Weighted Anderson clusters for a spin-(1, ½, 1, ½) Heisenberg strip with four sites and one triangle per cell

Each cell n ∈ ℤ has spins aₙ, bₙ, cₙ and dₙ of lengths 1, ½, 1 and ½ (ħ = 1), and

H = Σₙ [aₙ·bₙ + bₙ·cₙ + aₙ·cₙ + bₙ·dₙ + dₙ·bₙ₊₁].

Bound the ground-state energy per cell, e, by sharing each coupling among its copies in a finite cluster, equally and then optimally.

Gaps come from the printed, rounded bounds.

If the translates of K add up to H, then e is at least K's lowest level. All bounds are verified and rounded outwards. On the consecutive sites a₁, b₁, c₁, d₁, a₂, b₂ (written a₁…b₂), equal shares give

K = (1/2) (a₁·b₁ + a₂·b₂) + b₁·c₁ + a₁·c₁ + b₁·d₁ + d₁·b₂.

The sectors of K begin at −3.513 for total spin ½ (13 multiplets), −3.182 for 3/2 (17), −1.891 for 5/2 (12), −0.185 for 7/2 (5) and 2.5 for 9/2 (1). So e ≥ −3.513.

The lowest multiplet has ⟨a₁·b₁⟩ = 0.36 and ⟨a₂·b₂⟩ = −0.84. To first order, moving part of a positive coupling to a copy with a higher mean raises the level. Optimizing and rounding gives

K = a₁·b₁ + b₁·c₁ + a₁·c₁ + b₁·d₁ + d₁·b₂.

The sectors of K begin at −3 for total spin ½, −3 for 3/2, −2.085 for 5/2, −0.526 for 7/2 and 2.5 for 9/2. So e ≥ −3. These shares leave a₂ out altogether.

Matrix-product states of bond dimension χ give e ≤ −2.232 (χ = 2), −2.611 (χ = 4), −2.863 (χ = 8), −2.884 (χ = 16) and −2.886 (χ = 32 to 48). For 10 of the 21 clusters tried, picked by their results, the table has the lower bound with equal shares, that level's total spin, and the bound with optimized shares. A gap is the distance to −2.886 as a fraction of |e| ≈ 2.886.

cluster | spins | states | equal shares | total spin | gap | optimized | gap | time
d₁…d₂ | 5 | 72 | −3 | ½ | 4.0% | −3 | 4.0% | 0.01 s
c₁…d₂ | 6 | 216 | −3 | degenerate | 4.0% | −3 | 4.0% | 0.01 s
a₁…c₂ | 7 | 648 | −3 | ½ | 4.0% | −3 | 4.0% | 0.01 s
a₁…d₂ | 8 | 1296 | −3.00001 | 0 | 4.0% | −3.00001 | 4.0% | 0.02 s
b₁…b₃ | 9 | 2592 | −3.680 | 3/2 | 28% | −2.935 | 1.7% | 0.08 s
d₁…d₃ | 9 | 2592 | −2.964 | ½ | 2.7% | −2.935 | 1.7% | 0.05 s
a₁…a₃ | 9 | 3888 | −3.00001 | 1 | 4.0% | −3.00001 | 4.0% | 0.03 s
c₁…c₃ | 9 | 3888 | −3.00001 | 1 | 4.0% | −3.00001 | 4.0% | 0.03 s
c₁…d₃ | 10 | 7776 | −2.964 | degenerate | 2.7% | −2.935 | 1.7% | 0.2 s
b₁…d₃ | 11 | 15552 | −3.251 | 1 | 13% | −2.935 | 1.7% | 2 s

So −2.935 ≤ e ≤ −2.886. The lower bound comes from the row d₁…d₃, whose shares are listed below. The cluster a₁…a₃, which cuts d₀·b₁ on the left and a₃·b₃, a₃·c₃, d₂·b₃ on the right, leaves an optimized gap of 0.11401, which is 2.3 times the 0.049 of d₁…d₃, which cuts b₁·d₁ on the left and d₃·b₄ on the right.

On d₁…d₃, the rounded shares below, listed from left to right, prove e ≥ −2.935. At the optimum, some state of the lowest level gives all copies of a term one mean. The means are uncertified.

term | copies' means at equal shares | new shares | common mean at the optimum | trial state
aₙ·bₙ | 0.00, 0.00 | 0.48, 0.52 | 0.000 | 0.000
bₙ·cₙ | 0.00, 0.00 | 0.48, 0.52 | 0.000 | 0.000
aₙ·cₙ | −2.00, −2.00 | 0.5, 0.5 | −2.000 | −2.000
bₙ·dₙ | −0.38, −0.58 | 0.67, 0.33 | −0.467 | −0.443
dₙ·bₙ₊₁ | −0.58, −0.38 | 0.33, 0.67 | −0.467 | −0.443

Periodic rings have the uncertified energies per cell −3.0000 for 2 cells (below [−2.935, −2.886]) and −2.9343 for 3 (inside).

With coupling J on dₙ·bₙ₊₁, the cluster a₁…b₂ has these rounded best shares. The upper bounds use χ ≤ 16.

J | equal-share bound | shares of aₙ·bₙ | e ≥ | e ≤
0.25 | −3.352 | 1, 0 | −2.7632 | −2.7562
0.5 | −3.382 | 1, 0 | −2.809 | −2.776
1.5 | −3.735 | 1, 0 | −3.287 | −3.200
2 | −4.018 | 1, 0 | −3.617 | −3.553